Two-sided bounds for a Dirac particle in an algebraic well

In the continuum in three dimensions (ħ = c = 1, unit mass), the radial Dirac equations are G′ + κG/r = (1 + E − V)F and F′ − κF/r = (1 − E + V)G, with V = −1.2/(1 + 0.1r²)². Bound the lowest level above −1 for κ = −1 (1s1/2), κ = −2 (2p3/2) and κ = 1 (2p1/2). Errors are relative to the binding energy 1 − E.

Bounds are rounded outwards (lower ones down, upper ones up). Errors come from the printed numbers.

Eliminating F shows that Q = ∫[(G′ + κG/r)²/(1 + E − V) + (1 − E + V)G²] dr vanishes on an eigenfunction. Its denominator is positive for E > −1, as V ≤ 0. Completing the square with any guess y(r) for −F/G gives Q ≥ ∫(1 + y²)(L − E)G² dr, where L = V + (1 − y² + y′ − 2κy/r)/(1 + y²). So E ≥ inf L. Since Q falls as E rises, any G with Q < 0 at a trial energy under 1 puts a level below it (Talman's minimax). Averages are taken in G². From a simple start, and with coefficients from convex optimization, each step adds the term that does best and can be rounded and proved in interval arithmetic, with near ties going to the shorter formula. A few of the others, picked by rank, are compared with it, using unrounded and uncertified optima. The tables give L at a few radii, the lower bound's error, and the time to round and prove it. Errors are measured from the middle of a validated node count's interval.

Take κ = −1 (1s1/2).
1. With y = 0.3, L = V + (0.91 + 0.6/r)/1.09 ≥ 0.376, tightest at r ≈ 1.2.
2. Adding r/(25 + r²) removes 93% of the error. That gain would be 96% as large with r e^(−0.2r) and 27% with e^(−2r). With y = 0.03 + 5.69r/(25 + r²), y′ + 2y/r = 0.06/r + 5.69(75 + r²)/(25 + r²)² and L ≥ 0.549, tightest at r ≈ 1.1 and 4.7.
3. Adding r/√(25 + r²) removes 86% of the error. That gain would be 82% as large with r/(4 + r²) and 27% with r/(1 + r²). With y = 0.002 + 8.9r/(25 + r²) − 0.5214r/√(25 + r²), y′ + 2y/r = 0.004/r + 8.9(75 + r²)/(25 + r²)² − 0.5214(75 + 2r²)/(25 + r²)^(3/2) and L ≥ 0.5604, tightest at r ≈ 0.96 and 2.7.
4. Adding r/√(4 + r²) removes 32% of the error. That gain would be 85% as large with r/(4 + r²) and 28% with r/(1 + r). The constant drops out. With y = 8r/(25 + r²) − 0.41r/√(25 + r²) + 0.0328r/√(4 + r²), y′ + 2y/r = 8(75 + r²)/(25 + r²)² − 0.41(75 + 2r²)/(25 + r²)^(3/2) + 0.0656(6 + r²)/(4 + r²)^(3/2) and L ≥ 0.561, tightest at r ≈ 1.1 and 2.9.
A node count gives 0.562282 < E < 0.562283.
step | L(0.3) | L(0.92) | L(1.7) | L(2.7) | L(5) | error | time
1 | 1.491 | 0.413 | 0.436 | 0.637 | 0.847 | 43% | 10 ms
2 | 0.673 | 0.552 | 0.559 | 0.566 | 0.550 | 3.0% | 80 ms
3 | 0.5680 | 0.5605 | 0.5614 | 0.5605 | 0.6075 | 0.43% | 0.3 s
4 | 0.5628 | 0.5612 | 0.5618 | 0.5612 | 0.5953 | 0.29% | 0.2 s
G = r e^(−0.8r) has ⟨V⟩ ≈ −0.70579 and ⟨0.8²/(1.58 − V)⟩ ≈ 0.28521, whose sum is below −0.42, so E ≤ 0.58 (4.0%). G = r e^(−1.05√(r² + 1.44)) has ⟨V⟩ ≈ −0.7394435 and ⟨(1.05r/√(1.44 + r²))²/(1.56277 − V)⟩ ≈ 0.3022113, whose sum is below −0.43723, so E ≤ 0.56277 (0.11%). The Schrödinger equation gives about 0.5802, rest mass included, which these bounds exclude even without the node count.

Take κ = −2 (2p3/2).
1. With y = 0.34, L = V + (0.8844 + 1.36/r)/1.1156 ≥ 0.785, tightest at r ≈ 1.8 and ∞.
2. Adding r e^(−0.2r) removes 74% of the error. That gain would be 97% as large with r/(25 + r²). With y = 0.08 + 0.195r e^(−0.2r), y′ + 4y/r = 0.32/r + 0.039(25 − r)e^(−0.2r) and L ≥ 0.855, tightest at r ≈ 1.7 and 7.1.
3. Adding r e^(−0.1r) removes 72% of the error. That gain would be 99.8% as large with r/(100 + r²). The constant drops out. With y = 0.37r e^(−0.2r) − 0.09r e^(−0.1r), y′ + 4y/r = 0.074(25 − r)e^(−0.2r) + 0.009(r − 50)e^(−0.1r) and L ≥ 0.8728, tightest at r ≈ 2.0 and 4.7.
A node count gives 0.879592 < E < 0.879593.
step | L(0.8) | L(1.7) | L(2.7) | L(4.3) | L(7) | error | time
1 | 1.257 | 0.788 | 0.843 | 0.928 | 0.932 | 79% | 20 ms
2 | 1.005 | 0.855 | 0.882 | 0.884 | 0.856 | 20% | 90 ms
3 | 0.9533 | 0.8746 | 0.8768 | 0.8737 | 0.8968 | 5.6% | 0.1 s
G = r² e^(−0.84r) has ⟨V⟩ ≈ −0.427253 and ⟨0.84²/(1.8822 − V)⟩ ≈ 0.309393, whose sum is below −0.1178, so E ≤ 0.8822 (2.2%). G = r² e^(−0.923√(r² + 1)) has ⟨V⟩ ≈ −0.4377203 and ⟨(0.923r/√(1 + r²))²/(1.88032 − V)⟩ ≈ 0.3180371, whose sum is below −0.11968, so E ≤ 0.88032 (0.60%).

Take κ = 1 (2p1/2).
1. With y = −1.01/r + 0.3, y′ − 2y/r = 3.03/r² − 0.6/r and L ≥ 0.746, tightest at r ≈ 2.0.
2. Adding r e^(−0.2r) removes 95% of the error. That gain would be 98% as large with r/(25 + r²). With y = −0.99/r − 0.023 + 0.2114r e^(−0.2r), y′ − 2y/r = 2.97/r² + 0.046/r − 0.04228(5 + r)e^(−0.2r) and L ≥ 0.8201, tightest at r ≈ 0.24, 1.8 and 5.2.
3. Adding r e^(−0.5r) removes 65% of the error. That gain would be 96% as large with r/(100 + r²). With y = −0.95/r − 0.117 + 0.2406r e^(−0.2r) + 0.049r e^(−0.5r), y′ − 2y/r = 2.85/r² + 0.234/r − 0.04812(5 + r)e^(−0.2r) − 0.0245(2 + r)e^(−0.5r) and L ≥ 0.8227, tightest at r ≈ 0.81, 2.0 and 4.1.
A node count gives 0.824129 < E < 0.824130.
step | L(0.5) | L(1.3) | L(2.3) | L(3.7) | L(6) | error | time
1 | 1.122 | 0.836 | 0.755 | 0.844 | 0.894 | 44% | 60 ms
2 | 0.8250 | 0.8234 | 0.8232 | 0.8261 | 0.8226 | 2.3% | 0.2 s
3 | 0.8305 | 0.8240 | 0.8230 | 0.8230 | 0.8349 | 0.81% | 0.3 s
G = r² e^(−0.91r) has ⟨V⟩ ≈ −0.471435 and ⟨(3/r − 0.91)²/(1.8284 − V)⟩ ≈ 0.299821, whose sum is below −0.1716, so E ≤ 0.8284 (2.4%). G = r² e^(−1.05√(r² + 1.44)) has ⟨V⟩ ≈ −0.4870487 and ⟨(3/r − 1.05r/√(1.44 + r²))²/(1.82479 − V)⟩ ≈ 0.3118329, whose sum is below −0.17521, so E ≤ 0.82479 (0.38%).

Without the node counts, the best bounds above put E(−2) − E(−1) between 0.3100 and 0.3194, and E(1) − E(−2) between −0.0577 and −0.0480, which fixes the sign of this spin–orbit splitting.